Moment bounds for a ligand-bridged pair of spin-3/2 ions

The cluster has seven orbitals and eight electrons, with model parameters in eV:
- ions A and B: orbitals d₁, d₂ and d₃ at ε = −5.8; U = 4, J = 0.8
- ligand L: orbital p at ε = 0; no interaction
Each atom has Σ εᵢnᵢ + U Σ nᵢ↑nᵢ↓, plus Kanamori's (U − 5J/2)nᵢnⱼ − 2J Sᵢ·Sⱼ + J(c†ᵢ↑c†ᵢ↓cⱼ↓cⱼ↑ + h.c.) for each pair of its orbitals. The hopping −t Σσ (c†ᵢσ cⱼσ + h.c.) has t = 1 for A(d₁)–L(p) and B(d₁)–L(p).

E(S) is this finite model's lowest energy with total spin S, measured from −25.2 eV, the rounded minimum without hopping. Do high-degree operators on single atoms or bilinears between atoms give the better lower bound?

Bounds are rounded outwards (lower ones down, upper ones up). Gaps and percentages come from the printed numbers, and those marked ≤ are rounded up.

Writing n(s) for n electrons with spin s, the interacting atoms have these lowest energies at and near their fillings:
- A and B: 2(0) at −8.4; 2(1) at −10; 3(1/2) at −10.2; 3(3/2) at −12.6; 4(0) at −8; 4(1) at −9.6

Without hopping, a lowest state has 3(3/2) on A, 2(0) on L and 3(3/2) on B, at −12.6 − 12.6. With it, numerical eigenvectors give E(0) ≤ −0.66327, E(1) ≤ −0.64805, E(2) ≤ −0.61575 and E(3) ≤ −0.5615. For certified lower bounds we minimize ⟨H⟩ over symmetric moments that make ⟨X†Y⟩ positive semidefinite for X and Y in one list for the whole cluster, in a state annihilated by Σnᵢ − 8, by the total Sᶻ − S and S⁺, and by operators that lead to an impossible sector. The list always has 1, c, c† and the bilinears within each atom.

One route adds the bilinears between atoms, which gives the D, Q and G conditions. The other makes each interacting atom's density matrix positive, and adds the spin-½ parts of its cubic operators c†cc and quintic ones c†c†ccc, with adjoints, in which just one orbital, a hopping one, appears an odd number of times. For example, with A's orbitals numbered in order, the commutator of c₁↑ with that atom's energy is −5.8c₁↑ + 4n₁↓c₁↑ + 1.6n₂↑c₁↑ + 2.4n₂↓c₁↑ − 0.8S⁻₂c₁↓ + 0.8c†₁↓c₂↓c₂↑ + 1.6n₃↑c₁↑ + 2.4n₃↓c₁↑ − 0.8S⁻₃c₁↓ + 0.8c†₁↓c₃↓c₃↑. Spin dressing adds Sᶻc↑ + S⁻c↓, with an ion's spin and another atom's hopping electron.

constraints | moments for each S | seconds | E(0) ≥ | E(1) ≥ | E(2) ≥ | gap/|E(0)|
atomic density matrices | 48, 90, 90 | 0.4 | −1.124 | −1.084 | −0.834 | 69%
those + cubic | 66, 126, 126 | 0.5 | −0.6666 | −0.6610 | −0.6355 | 0.50%
those + cubic + quintic | 181, 356, 356 | 2.5 | −0.6661 | −0.6605 | −0.6343 | 0.43%
DQG | 47, 96, 96 | 0.5 | −0.6750 | −0.6556 | −0.61576 | 1.8%
DQG + atomic density matrices | 66, 134, 134 | 0.8 | −0.6750 | −0.6555 | −0.61576 | 1.8%
both routes | 191, 384, 384 | 3.0 | −0.6658 | −0.6536 | −0.61576 | 0.38%
both + spin dressing | 241, 498, 498 | 4.5 | −0.66394 | −0.6495 | −0.61576 | 0.10%

For the singlet, which hopping takes down to −0.663 eV, DQG leaves 4.1 times the gap that the atomic route does. The trial states put the triplet 15.22 meV above the singlet, and the table proves at least 13.77 meV. These are some uncertified optimal moments for S = 0, each rounded on its own, where a hop is Σσ (c†c + h.c.).

mean of | first row | with cubic | DQG | last row | trial state, symmetrized
electrons in A(d₁) | 1.044 | 1.102 | 1.103 | 1.101 | 1.101
electrons in A(d₂) | 1.046 | 1.000 | 1.000 | 1.000 | 1.000
electrons in L(p) | 1.728 | 1.796 | 1.793 | 1.798 | 1.798
spin squared on A | 3.512 | 3.555 | 3.546 | 3.559 | 3.560
hop A(d₁)–L(p) | 0.970 | 0.660 | 0.671 | 0.656 | 0.654
spin product of A and B | −3.451 | −3.512 | −3.480 | −3.492 | −3.493

Scaling every hopping changes the comparison as follows.

S | factor | E(S) ≤ | with cubic | gap | DQG | gap
0 | 0.25 | −0.041678 | −0.041696 | ≤0.05% | −0.041755 | 0.18%
0 | 0.5 | −0.16676 | −0.16702 | 0.16% | −0.1679 | 0.68%
0 | 2 | −2.4724 | −2.5129 | 1.6% | −2.5196 | 1.9%
0 | 4 | −7.5027 | −7.712 | 2.8% | −7.5438 | 0.55%
1 | 0.25 | −0.041582 | −0.041664 | 0.20% | −0.041627 | 0.11%
1 | 0.5 | −0.16536 | −0.1666 | 0.75% | −0.16601 | 0.39%
1 | 2 | −2.4134 | −2.4867 | 3.0% | −2.4497 | 1.5%
1 | 4 | −7.4532 | −7.671 | 2.9% | −7.4958 | 0.57%
2 | 0.25 | −0.041391 | −0.04152 | 0.31% | −0.041392 | ≤0.01%
2 | 0.5 | −0.16255 | −0.1643 | 1.1% | −0.16257 | ≤0.02%
2 | 2 | −2.26760 | −2.3658 | 4.3% | −2.26761 | ≤0.01%
2 | 4 | −7.34515 | −7.4261 | 1.1% | −7.34516 | ≤0.01%